12 repelling beads joined by 11 springs into a tree

Classical beads a to l move in three dimensions. Each of the springs ab, bc, cd, ck, de, dj, ef, eh, fg, hi, kl has the energy r²/2, and each of the 66 pairs of beads adds 1/r, r being their distance. Springs can cross. Enclose the lowest energy E₀.

Bounds are rounded outwards (lower ones down, upper ones up), the best c down, and energies in other dimensions up. Unless stated otherwise, gaps come from the printed bounds.

For any w > 0, 1/r ≥ m(w) − wr²/2 with m = (3/2)w^(1/3), and equality at w = 1/r³. Giving each pair a weight w leaves Σ m(w) plus a quadratic form in the positions, with the matrix Ω = L − L(w), where L is the springs' graph Laplacian and L(w) that of the weights. So Ω ⪰ 0 proves E₀ ≥ Σ m(w).

Equal weights. The degrees are 1, 2, 3, 3, 3, 2, 1, 2, 1, 1, 2, 1, and det(λ − L) = λ(λ − 3)(λ² − 3λ + 1)²(λ³ − 6λ² + 8λ − 1)(λ³ − 7λ² + 11λ − 4). Its lowest nonzero root, 0.13919, must cover the eigenvalue 12w of L(w), so w = 0.01159 (rounded down) and E₀ ≥ 22.40.

Paths. There are 11, 13, 16, 14, 8, 4 pairs at graph distances D = 1, 2, 3, 4, 5, 6. Try w = c/D³. By Cauchy–Schwarz a pair's r² is at most D times the sum of r² along a shortest path, so it loads each spring there by c/D², shared equally among such paths. The loads, divided by c, are
cd de: 1 + 4/4 + 8/9 + 10/16 + 8/25 + 4/36 = 3.945
bc ck ef eh: 1 + 3/4 + 5/9 + 5/16 + 4/25 + 2/36 = 2.8336
dj: 1 + 2/4 + 4/9 + 4/16 = 2.1944
ab fg hi kl: 1 + 1/4 + 2/9 + 3/16 + 2/25 + 2/36 = 1.7953
Loads up to 1 keep Ω ⪰ 0, so c ≈ 0.2535. The unrounded c gives m ≈ 0.9493, 0.4747, 0.3164, 0.2373, 0.1899, 0.1582 and E₀ ≥ 27.15. Testing Ω directly allows c = 0.3454, for 30.09.

Free weights. E is convex in the Gram matrix of the beads, so its minimum in 11 dimensions is easy to find, and its unrounded distances give the best w, here rounded down.
pairs | D | r | w | m | r in 3D
ab fg hi kl | 1 | 1.187 | 0.597 | 1.2630 | 1.19
bc ck ef eh | 1 | 1.456 | 0.323 | 1.0292 | 1.46
cd de | 1 | 1.778 | 0.177 | 0.8422 | 1.78
dj | 1 | 1.206 | 0.57 | 1.2437 | 1.20
ac cl eg ei | 2 | 2.643 | 0.0541 | 0.5673 | 2.64
bd df dh dk | 2 | 2.934 | 0.0396 | 0.5113 | 2.94
bk fh | 2 | 2.233 | 0.0898 | 0.6717 | 2.22
ce | 2 | 3.466 | 0.024 | 0.4327 | 3.47
cj ej | 2 | 2.361 | 0.0759 | 0.6351 | 2.36
ad dg di dl | 3 | 4.038 | 0.0151 | 0.3708 | 4.05
ak bl fi gh | 3 | 3.213 | 0.0301 | 0.4666 | 3.20
be cf ch ek | 3 | 4.527 | 0.0107 | 0.3305 | 4.54
bj fj hj jk | 3 | 3.385 | 0.0257 | 0.4427 | 3.39
ae cg ci el | 4 | 5.549 | 0.00585 | 0.2703 | 5.56
aj gj ij jl | 4 | 4.417 | 0.0116 | 0.3396 | 4.42
al gi | 4 | 3.992 | 0.0157 | 0.3756 | 3.97
bf bh fk hk | 4 | 5.530 | 0.00591 | 0.2712 | 5.32–5.76
af ah bg bi fl gk hl ik | 5 | 6.501 | 0.00363 | 0.2305 | 6.17–6.85
ag ai gl il | 6 | 7.426 | 0.00244 | 0.2019 | 6.90–7.96
Ω has the diagonal 0.258, 0.865, 1.936, 1.857, 1.936, 0.865, 0.258, 0.865, 0.258, 0.129, 0.865, 0.258, and exact elimination finds only the positive pivots 0.258, 0.237, 0.440, 0.825, 1.30, 0.571, 0.01, 0.03, 0.0006, 0.001, 0.006. So E₀ ≥ 32.827. Weights of 14 digits (<0.01 s) give 32.848, and with the best of 150 descents in 3D,
32.848 ≤ E₀ ≤ 32.860.

Relative to the upper bound, the gap is 32% with equal weights, 17% with paths, 8.4% with the best c and 0.037% with free weights. The relaxed optimum spans 4 dimensions (numerically), with Σx² = 81.3, 10.5, 10.5, 3.30 along its principal axes. The trial has Σx² = 82.0, 20.7, 3.28. Of the gap, from unrounded values, 0.3% is the quadratic form Ω, and the tangents lose 99.7%, led by the rows of af (45.2%), ag (37.2%) and bf (15.9%). The best energies found in 1D (40.186) and in 2D (32.923) obey the same bound.